An interlayer exciton above a metal gate in a magnetic field

The carriers' planes are d = 1 apart, and the nearer is 1 from the gate, so v = 1/√(r² + 1) − 1/√(r² + 9). In excitonic units the relative motion in the continuum plane has H = −½∇² + V, with V = −v + 0.005r² for equal masses and zero pseudomomentum in a field B = 0.2. Enclose E, the lowest level with angular momentum m = 0.

Bounds are rounded outwards (lower ones down, upper ones up), and coefficients so as to raise the parabola. Gaps and percentages come from the printed numbers.

Near 0, v ≈ 2/3, and far out v ≈ 4/r³. Since V ≥ −1/r, the Coulomb level with no nodes, n = 1/2, gives E ≥ −1²/(2·0.5²) = −2. V is concave in r², so it lies below the parabola −0.3701 + 0.05798r² that touches at r = 1.7. Its frequency is ω = √0.11596, so E ≤ −0.3701 + ω ≤ −0.0295.

The positive function ψ = (r + 1.2)^(1.2) exp(−r) has
  Hψ/ψ = V − 0.5 + 1.7/(r + 1.2) − 0.12/(r + 1.2)².
Interval arithmetic shows that this exceeds −0.142 everywhere, so by Barta's theorem E does too.
Some values, each from the unrounded v:
r | r·v | V | parabola | Hψ/ψ
0.05 | 0.0333 | −0.665 | −0.370 | 0.118
0.2 | 0.130 | −0.648 | −0.368 | 0.00528
0.4 | 0.239 | −0.597 | −0.361 | −0.0816
0.8 | 0.367 | −0.456 | −0.333 | −0.136
1 | 0.391 | −0.386 | −0.312 | −0.138
2 | 0.340 | −0.150 | −0.138 | −0.130
3 | 0.242 | −0.0355 | 0.152 | −0.138
4 | 0.170 | 0.0375 | 0.558 | −0.140
8 | 0.0559 | 0.313 | 3.34 | −0.00363

Temple's E ≥ ⟨H⟩ − variance/(ρ − ⟨H⟩) needs a floor ρ under all but one level of m = 0. Counting nodes in a staircase below V gives ρ = 0.204. The trial φ = (1 + 0.91r)exp(−0.91r) has Hφ = (0.8281 − 0.3767855r)exp(−0.91r) + Vφ, so ⟨H⟩ ≈ 0.138017 − 0.283261 + 0.020126 = −0.125118, the first term being kinetic, with variance 8.28e-4. Subtracting 8.28e-4/0.329 gives E ≥ −0.1277.

Lehmann's and Ritz's bounds from (1 + αr)exp(−αr), with a geometric sequence of α chosen afresh in each row. The moments (uncertified) are Ritz's, and the variance is that of the mixture with the highest Temple bound. Gaps are relative to the last ⟨v⟩.
functions | first α | ratio | ⟨r⟩ | ⟨v⟩ | variance | lower | upper | gap/⟨v⟩ | seconds, given the α
1 | 0.91 | – | 1.71 | 0.283 | 8.3e-4 | −0.1277 | −0.1251 | 0.0091 | 0.02
2 | 1 | 2 | 1.63 | 0.292 | 1.5e-4 | −0.12562 | −0.12522 | 0.0014 | 0.03
3 | 1 | 1.5 | 1.66 | 0.288 | 1.0e-4 | −0.12558 | −0.12541 | 5.9e-4 | 0.03
5 | 0.7 | 1.3 | 1.67 | 0.287 | 2.2e-5 | −0.1254687 | −0.1254605 | 2.9e-5 | 0.04
8 | 0.9 | 1.2 | 1.67 | 0.287 | 2.1e-7 | −0.12546318 | −0.12546307 | 3.8e-7 | 0.1

So −0.12546318 ≤ E ≤ −0.12546307. Half of the variance comes from r < 0.20 with one function, and from r < 5.5 with 8. Relative to ⟨v⟩, the earlier lower bounds fall short of the best upper one by 653% (Coulomb) and 5.8% (Barta).

Varying d:
d | parabola | lower | upper
0.35 | −0.066 | −0.39637 | −0.39635
0.7 | −0.0468 | −0.20159 | −0.20158
1 | −0.0295 | −0.12547 | −0.12546
1.4 | −0.011 | −0.06801 | −0.06800
2.8 | 0.0293 | 0.01511 | 0.01512